A particle in a polyomino of 15 squares

A B · · ·
C D · · ·
E F G · ·
H I J K L
M N O · ·

A to O are unit squares. Bound the lowest eigenvalue λ of the continuum −∇² in the lettered region, with ψ = 0 on its walls. Which shared edges matter most to the lower bound?

Bounds are rounded outwards (lower ones down, upper ones up). Gaps, losses and percentages come from the printed bounds.

Enlarging the region lowers λ, so the enclosing 5×5 box gives λ ≥ π²(1/25 + 1/25) ≥ 0.7895. Rounding it into a disc of the same area 15 also lowers it (Faber–Krahn), so λ ≥ 2.4048²π/15 ≥ 1.211. Along a wall-to-wall chord of length ℓ, the kinetic energy is at least π²/ℓ² per unit probability. Summed over the axis-parallel chords through a point, 1/ℓ² is 1/25 + 1/25 = 2/25 in H and I; 1/25 + 1/9 = 34/225 in E, F, J, M and N; 1/9 + 1/9 = 2/9 in G and O; 1/25 + 1/4 = 29/100 in A, B, C and D; 1/25 + 1 = 26/25 in K and L. So λ ≥ 2π²/25 ≥ 0.7895.

The inscribed 3×3 rectangle EFGHIJMNO gives λ ≤ 2π²/9 ≤ 2.194. A better trial state mixes the normalized ground states of two rectangles, each extended by zero: u₁ on EFGHIJMNO (3×3, level 2.194) and u₂ on ABCDEFHIMN (2×5, level 2.863). Where they overlap, (∫uᵢuⱼ, ∫∇uᵢ·∇uⱼ) is (0.593, 0.886) for u₁u₂. These are rounded to the safe side, and ψ = 5u₁ + 2u₂ has ∫ψ² ≥ 40.86 and ∫|∇ψ|² ≤ 84.022, so λ ≤ 2.057.

Hersch's method gives each shared edge its own number p, and adds p∫ψ² over that edge to the energy on one side and −p∫ψ² on the other, which changes nothing in total. Each square then separates into intervals with these Robin coefficients at their ends (∞ at walls), and λ is at least the lowest square's level. The table gives each interval's two coefficients and its ground state, with rounded constants and coordinates measured within the square, and adds up the exact levels, each rounded down.

square | x ends: ground state | y ends: ground state | level ≥
A | (∞, 0.06): sin(1.61x) | (−1.26, ∞): sinh(0.907(1−y)) | 2.585 − 0.822 = 1.763
B | (−0.06, ∞): sin(1.53(1−x)) | (−1.18, ∞): sinh(0.748(1−y)) | 2.345 − 0.560 = 1.785
C | (∞, −0.32): sin(1.34x) | (−0.56, 1.26): sinh(0.0674(1−y) + 0.054) | 1.783 − 0.005 = 1.778
D | (0.32, ∞): sin(1.75(1−x)) | (−1.14, 1.18): sinh(1.14(1−y) + 2.0) | 3.067 − 1.290 = 1.777
E | (∞, −0.48): sin(1.19x) | (−0.09, 0.56): cos(0.601y + 0.15) | 1.407 + 0.361 = 1.768
F | (0.48, 0.89): cos(1.10x − 0.41) | (−0.18, 1.14): sin(0.753(1−y) + 0.58) | 1.199 + 0.566 = 1.765
G | (−0.89, ∞): sin(0.568(1−x)) | (−0.46, ∞): sin(1.21(1−y)) | 0.322 + 1.455 = 1.777
H | (∞, −0.61): sin(1.04x) | (0.73, 0.09): cos(0.830y − 0.72) | 1.082 + 0.688 = 1.770
I | (0.61, 0.48): cos(0.997x − 0.55) | (0.71, 0.18): cos(0.880y − 0.68) | 0.994 + 0.775 = 1.769
J | (−0.48, 2.84): sin(0.741(1−x) + 0.26) | (0.94, 0.46): cos(1.10y − 0.71) | 0.548 + 1.213 = 1.761
K | (−2.84, 2.86): sinh(2.84(1−x) + 2.8) | (∞, ∞): sin(πy) | −8.066 + 9.869 = 1.803
L | (−2.86, ∞): sinh(2.84(1−x)) | (∞, ∞): sin(πy) | −8.069 + 9.869 = 1.800
M | (∞, −0.64): sin(1.00x) | (∞, −0.73): sin(0.876y) | 1.005 + 0.767 = 1.772
N | (0.64, 0.4): cos(0.972x − 0.58) | (∞, −0.71): sin(0.906y) | 0.945 + 0.821 = 1.766
O | (−0.4, ∞): sin(1.26(1−x)) | (∞, −0.94): sin(0.422y) | 1.598 + 0.177 = 1.775

Hence λ ≥ 1.761, set by J. Subdividing tightens this. Each row below uses the optimal p on its grid for the lower bound, and Rayleigh–Ritz with piecewise biquadratic functions for the upper one. Graded parts grow as 1:3:5:… from both ends.

parts per side | numbers p | functions | lower | upper | gap/upper | time
1 | 20 | 41 | 1.769 | 1.868 | 5.3% | 9 ms
2 equal | 100 | 201 | 1.804 | 1.857 | 2.9% | 20 ms
4 equal | 440 | 881 | 1.828 | 1.853 | 1.3% | 50 ms
8 equal | 1840 | 3681 | 1.840 | 1.851 | 0.59% | 0.2 s
8 graded | 1840 | 3681 | 1.8444 | 1.8500 | 0.30% | 0.2 s
16 graded | 7520 | 15041 | 1.8482 | 1.8498 | 0.086% | 0.9 s

The certificate's 1.761 closes 86% of the gap between Faber–Krahn's 1.211 and the upper bound 1.8498.

The undivided squares give 1.769 with optimal p. Here one edge at a time is held at p = 0, a plain Neumann cut, and the others are re-optimized.

edge | size of its best p | λ ≥ | loss
J–K | 2.85 | 1.574 | 0.195
D–F | 1.14 | 1.612 | 0.157
F–G | 0.89 | 1.627 | 0.142
I–N | 0.71 | 1.643 | 0.126
H–I | 0.61 | 1.657 | 0.112
J–O | 0.94 | 1.682 | 0.087
I–J | 0.48 | 1.687 | 0.082
E–F | 0.48 | 1.706 | 0.063
G–J | 0.47 | 1.734 | 0.035
H–M | 0.73 | 1.736 | 0.033
M–N | 0.64 | 1.745 | 0.024
C–E | 0.57 | 1.749 | 0.020
A–C | 1.26 | 1.751 | 0.018
F–I | 0.18 | 1.751 | 0.018

No other edge costs more than the last row.